Hydrogen in a hard sphere with a tetrahedral field

In atomic units and without spin, H = ½p² − 1/r + 0.02(x²z − y²z) in the continuum ball r < 4, with ψ = 0 at its wall. Enclose E, the lowest level with L_z ≡ 0 mod 2 and even parity in y. Levels are counted within that sector.

Bounds are rounded outwards (lower ones and floors down, upper ones up). Gaps come from the printed numbers.

Split off U = 0.02(x²z − y²z), which is at least −0.4928 in the ball. The rest separates, and local energies bound its first levels:
level | orbital (m) | at least | with U = −0.4928
1 | 1s | −0.4833 | −0.9761
2 | 2p (0) | 0.1435 | −0.3493
3 | 2s | 0.4202 | −0.0726
4 | 3d (0) | 0.6213 | 0.1285
5 | 3d (2) | 0.6213 | 0.1285
6 | 4f (0) | 1.1430 | 0.6502

Try f = (4 − r)Y(0, 0), where Y(ℓ, m) are normalized spherical harmonics with Condon–Shortley signs, taken real and going as cos mφ.
  (x²z − y²z)Y(0, 0) = r³[(2√105/105)Y(3, 2)], and ⟨r³⟩ = 80/7.
With ⟨½p²⟩ = 5/16 and ⟨1/r⟩ = 5/8, E ≤ 0.3125 − 0.625 ≤ −0.3125, and the variance is 0.1796. Temple's bound E ≥ ⟨H⟩ − variance/(ρ − ⟨H⟩) needs a floor ρ under level 2 but above ⟨H⟩, and −0.3493 is too low.

To raise it, replace U by sU − 0.4928(1 − s), so that every level rises with s. A floor ρ for one level then stays valid at larger s. There, each negative root of (H − ρ)v = μ(H − ρ)²v in a basis gives a floor ρ + 1/μ for one of the levels below (Lehmann). With 308 polynomials, and each s chosen beforehand from their Ritz values:
s | floor used | new floors, from level 1 | seconds, given the matrices
1 | 0.6502 for level 6 | −0.4839, 0.1385, 0.4125, 0.6154, 0.6195 | 0.03
With ρ = 0.1385 as the floor for level 2, the single function f gives E ≥ −0.31250 − 0.1796/0.451 ≥ −0.72. Two orthogonal functions, each normalized, do better:
function | row of H | row of H² | coefficient
(4 − r)Y(0, 0) | −0.313, 0.331 | 0.2772, 0.0050 | 5
(4 − r)(r − 2)Y(0, 0) | 0.331, 0.438 | 0.0050, 0.9378 | −1
That mixture has ⟨H⟩ ≈ −10.697/26 ≈ −0.411, ⟨H²⟩ ≈ 7.8178/26 ≈ 0.3007 and variance 0.132, so −0.66 ≤ E ≤ −0.41.

Lehmann's lower bound is Temple's for the best mixture. Here it and Ritz's upper bound use polynomials in r, x, y and z that vanish at the wall, and Δ ≈ 0.622 is the distance to level 2.
degree | functions | Lehmann from −0.3493 | Lehmann from 0.1385 | Ritz | gap/Δ | seconds, given the matrices
1 | 1 | no bound | −0.72 | −0.31 | 0.66 | 0.003
2 | 3 | −2.2 | −0.65 | −0.43 | 0.35 | 0.003
3 | 7 | −0.89 | −0.560 | −0.477 | 0.13 | 0.003
4 | 13 | −0.527 | −0.4920 | −0.4833 | 0.014 | 0.003
5 | 22 | −0.4861 | −0.48431 | −0.48384 | 7.6e-4 | 0.003
7 | 50 | −0.4838722 | −0.4838646 | −0.4838625 | 3.4e-6 | 0.006
9 | 95 | −0.483862724 | −0.4838627098 | −0.4838627060 | 6.1e-9 | 0.01

The best function has ⟨x²z − y²z⟩ ≈ −0.0601 (f has 0), and its largest weights are 0.99962 on Y(0, 0), 3.7e-4 on Y(3, 2), 2.6e-7 on Y(4, 0), 1.9e-7 on Y(4, 4) and 1.2e-7 on Y(6, 4) (uncertified).

Scaling the applied field:
factor | steps in s | level 2's floor before | after | lower | upper
0.1 | 0 | 0.0942 | 0.0942 | −0.483272 | −0.483271
0.3 | 1 | −0.0044 | 0.1430 | −0.483320 | −0.483318
0.7 | 2 | −0.2015 | 0.1411 | −0.483558 | −0.483557
1 | 1 | −0.3493 | 0.1385 | −0.483863 | −0.483862
1.3 | 2 | −0.4972 | 0.1351 | −0.484280 | −0.484279